Ring puckering of 1,3-dioxole

Let x measure the puckering of the five-membered ring in 1,3-dioxole (SMILES C1=COCO1), as mass-weighted distance from planarity along a relaxed path, in units of 1.2 √u Å. In cm⁻¹, on the whole line,

H = −11.7 d²/dx² + V, V = −723.1x² + 336.9x⁴.

V was fitted to MP2/def2-TZVP energies for |x| ≤ 1.5 (rms error 1 cm⁻¹); the rounded numbers define H. Bound the lowest even and odd levels, E₀ and E₁, and their difference δ. All claims are about this model, not about experiment.

Bounds, including derived ones and any figure marked "at most", are rounded outwards (lower ones down, upper ones up). Widths, ratios and the percentage come from the printed numbers.

V has minima of −388.0 at x = ±1.036, with harmonic quantum 260.2. A tangent to V as a function of x² is an oscillator that lies under it:

V ≈ −390.8 + 2.5826x² + 336.9(x² − 1.077)².

Dropping the last term gives E₀ ≥ −386, from −390.8 + √(11.7·2.5826). That falls short of the best upper bound below by 98% of the zero-point energy, 123.6. The tangent at x² = 1.105 gives E₁ ≥ −364, from −411.4 + 3√(11.7·21.449).

Bazley and Fox keep part of what was dropped: R² ≥ RPR for any projector P. For that take

V = −1485.729 + 691.88x² + 336.9(x² − 2.1)².

Its oscillator has states |n⟩ at −1485.729 + 89.9722(2n + 1), and R = x² − 2.1 has ⟨n|R|n⟩ = 0.06502(2n + 1) − 2.1 and ⟨n + 2|R|n⟩ = 0.06502√((n + 1)(n + 2)). The rest of V is 336.9R². With P on the first N states of a given parity, only finitely many levels move. For N = 1, R|0⟩ = −2.035|0⟩ + 0.09195|2⟩, so the even block is

[−0.6, −63.0; −63.0, −1033.0],

with lowest eigenvalue at least −1037; the first unmoved even level is −676.0. The smaller of the two bounds E₀, and is still below the tangent bound. Upper ends in the table are Ritz values in the same N + 1 states.

N | E₀ | E₁ | δ | width/final δ | time
1 | [−1037, −96] | [−860, −140] | [−764, 897] | 2700 | 8 ms
2 | [−685, −195] | [−516, −229] | [−321, 456] | 1300 | 8 ms
4 | [−268.2, −264.0] | [−268.4, −263.4] | [−4.4, 4.8] | 15 | 9 ms
6 | [−264.442, −264.343] | [−263.785, −263.736] | [0.55, 0.71] | 0.26 | 9 ms
8 | [−264.3585, −264.3558] | [−263.7431, −263.7417] | [0.6127, 0.6168] | 0.0067 | 10 ms
10 | [−264.356208, −264.356162] | [−263.741979, −263.741918] | [0.61418, 0.61429] | 0.00018 | 10 ms
12 | [−264.3561698, −264.3561677] | [−263.7419312, −263.7419283] | [0.6142365, 0.6142415] | 8.1×10⁻⁶ | 10 ms

The two brackets separate at N = 6. At N = 4 the lower bound on E₀ is off by at most 3.9 and the upper one by at most 0.36. The last row also gives E₂ in [−60.744222, −60.744211] and E₃ in [−36.619279, −36.619257]. Since E₀ < V(0) = 0, the ground state of 1,3-dioxole dips at planarity; the higher eigenvalues of the last row's matrices show that exactly 4 levels lie below the barrier. The splitting is 18.414 to 18.415 GHz. E₃ − E₂ is 39 times δ. The semiclassical estimate 260.2·exp(−4.786)/√(eπ) = 0.743, with the barrier integral at the harmonic level, is 1.21 times δ.

With the same V and other masses, and R chosen afresh for each:

change | kinetic coefficient | N | E₀ | δ | lower end/0.6142365
D for H throughout | 8.97 | 12 | [−278.814, −278.813] | [0.18977, 0.18978] | 0.309
T for H throughout | 7.45 | 14 | [−288.034, −288.033] | [0.075845, 0.075846] | 0.123

Gaps and ratios use the printed bounds unless stated. Intermediate decimals and uncertified values are each rounded from full precision. The final bounds are the row N = 12, and the worked block is the row N = 1.